Sharing the kinetic energy among the terms of the potential −1/r + 0.25r² + r⁶

In the continuum in three dimensions, H = −∇² + V(r) (ħ = 1, mass ½), with V(r) = −1/r + 0.25r² + r⁶. Bound the lowest level E for ℓ = 0, ℓ = 1 and ℓ = 3 by splitting H into three one-term problems. Errors, in brackets, are relative to the kinetic energy.

Bounds are rounded outwards (lower ones down, upper ones up), and the scaled levels ε are rounded down. Errors come from the printed numbers.

Give each term a share x of T = −∇². The lowest level of a sum is at least the sum of the lowest levels, which by scaling are ε/x for −1/r, 0.5√x ε for 0.25r² and x^(3/4) ε for r⁶. Each ε is the level for coefficients of unit size. It depends on λ, where the centrifugal term is (λ² − ¼)/r². For −1/r, ε = −1/(1 + 2λ)². For r², ε = 2 + 2λ. Validated node counts bound ε from below in the other cases. The best shares make ⟨T⟩ equal in the pieces' own ground states. Next, λ²/r² can have its own shares y, so that a piece's kinetic part is proportional to x(−d²/dr² − 1/(4r²)) + yλ²/r², and its own λ is λ√(y/x). The best y make the pieces agree on ⟨1/r²⟩ too. Moments are uncertified, as is a piece's slack, which is its energy in the true state minus its lowest level. Errors are measured from the middle of the true level's interval.

For ℓ = 0, λ = 0.5, and the true level has 2.8730 < E < 2.8731, ⟨T⟩ ≈ 3.58 and ⟨1/r²⟩ ≈ 4.73. With ε = −0.25, 3 and 4.33859, equal shares give −0.750 + 0.866 + 1.903, or E ≥ 2.01 (24%), and ⟨T⟩ ≈ 2.25, 1.30 and 4.28. Shares 0.265, 0.0442 and 0.6908 give −0.943 + 0.315 + 3.287, or E ≥ 2.65 (6.2%), with ⟨T⟩ ≈ 3.56, 3.57 and 3.57, and ⟨1/r²⟩ ≈ 7.12, 4.76 and 4.06. With both kinds of share:
term | x | y | own λ | ε | level | ⟨1/r²⟩ | share of slack
−1/r | 0.13 | 0.48 | 0.96077 | −0.11716 | −0.9012 | 4.94 | 80%
0.25r² | 0.045 | 0.041 | 0.47726 | 2.95452 | 0.3134 | 4.94 | 3%
r⁶ | 0.825 | 0.479 | 0.38099 | 3.90503 | 3.3804 | 4.94 | 17%
This sums to E ≥ 2.792 (2.3%), so y removes 64% of the error. The radial function exp(−½(r/b)²) has ⟨H⟩ ≈ 1.5/b² − 1.12838/b + 0.375b² + 13.125b⁶. At b = 0.638 that is 3.6851 − 1.7686 + 0.1526 + 0.8852, so E ≤ 2.955 (2.3%). The radial function exp(−½(r/b)^2.3) has ⟨H⟩ ≈ 1.874426/b² − 1.22037/b + 0.30287b² + 6.00453b⁶. At b = 0.723 that is 3.5858 − 1.6879 + 0.1583 + 0.8576, so E ≤ 2.914 (1.1%).

For ℓ = 1, λ = 1.5, and the true level has 7.5513 < E < 7.5514, ⟨T⟩ ≈ 6.57 and ⟨1/r²⟩ ≈ 1.61. With ε = −0.0625, 5 and 8.46549, equal shares give −0.188 + 1.443 + 3.714, or E ≥ 4.96 (39%), and ⟨T⟩ ≈ 0.563, 2.17 and 8.36. Shares 0.0975, 0.0361 and 0.8664 give −0.641 + 0.475 + 7.602, or E ≥ 7.43 (1.8%), with ⟨T⟩ ≈ 6.57, 6.58 and 6.58, and ⟨1/r²⟩ ≈ 2.19, 1.75 and 1.56. With both kinds of share:
term | x | y | own λ | ε | level | ⟨1/r²⟩
−1/r | 0.025 | 0.144 | 3.6000 | −25/1681 | −0.5949 | 1.61
0.25r² | 0.029 | 0.0423 | 1.8116 | 5.6232 | 0.4788 | 1.62
r⁶ | 0.946 | 0.8137 | 1.3912 | 7.97712 | 7.6518 | 1.62
This sums to E ≥ 7.535 (0.25%), so y removes 87% of the error. The radial function r exp(−½(r/b)^2.6) has ⟨H⟩ ≈ 4.03501/b² − 0.915658/b + 0.395736b² + 8.32792b⁶. At b = 0.783 that is 6.5814 − 1.1694 + 0.2426 + 1.9191, so E ≤ 7.574 (0.34%).

For ℓ = 3, λ = 3.5, and the true level has 18.37059 < E < 18.37060, ⟨T⟩ ≈ 14.4 and ⟨1/r²⟩ ≈ 0.854. With ε = −0.015625, 9 and 18.9027, equal shares give −0.05 + 2.60 + 8.29, or E ≥ 10.8 (53%), and ⟨T⟩ ≈ 0.141, 3.90 and 18.7. Shares 0.033, 0.0245 and 0.9425 give −0.4735 + 0.7044 + 18.0815, or E ≥ 18.312 (0.41%), with ⟨T⟩ ≈ 14.3, 14.4 and 14.4, and ⟨1/r²⟩ ≈ 1.02, 0.913 and 0.849. With both kinds of share:
term | x | y | own λ | ε | level | ⟨1/r²⟩
−1/r | 0.0059 | 0.0408 | 9.2039 | −0.0026549 | −0.44998 | 0.854
0.25r² | 0.016 | 0.028 | 4.6301 | 11.2601 | 0.71215 | 0.854
r⁶ | 0.9781 | 0.9312 | 3.4151 | 18.4076 | 18.10442 | 0.854
This sums to E ≥ 18.3665 (0.028%), so y removes 93% of the error. The radial function r³ exp(−½(r/b)^2.7) has ⟨H⟩ ≈ 8.68689/b² − 0.695902/b + 0.593034b² + 20.6113b⁶. At b = 0.777 that is 14.3887 − 0.8956 + 0.3580 + 4.5356, so E ≤ 18.387 (0.11%).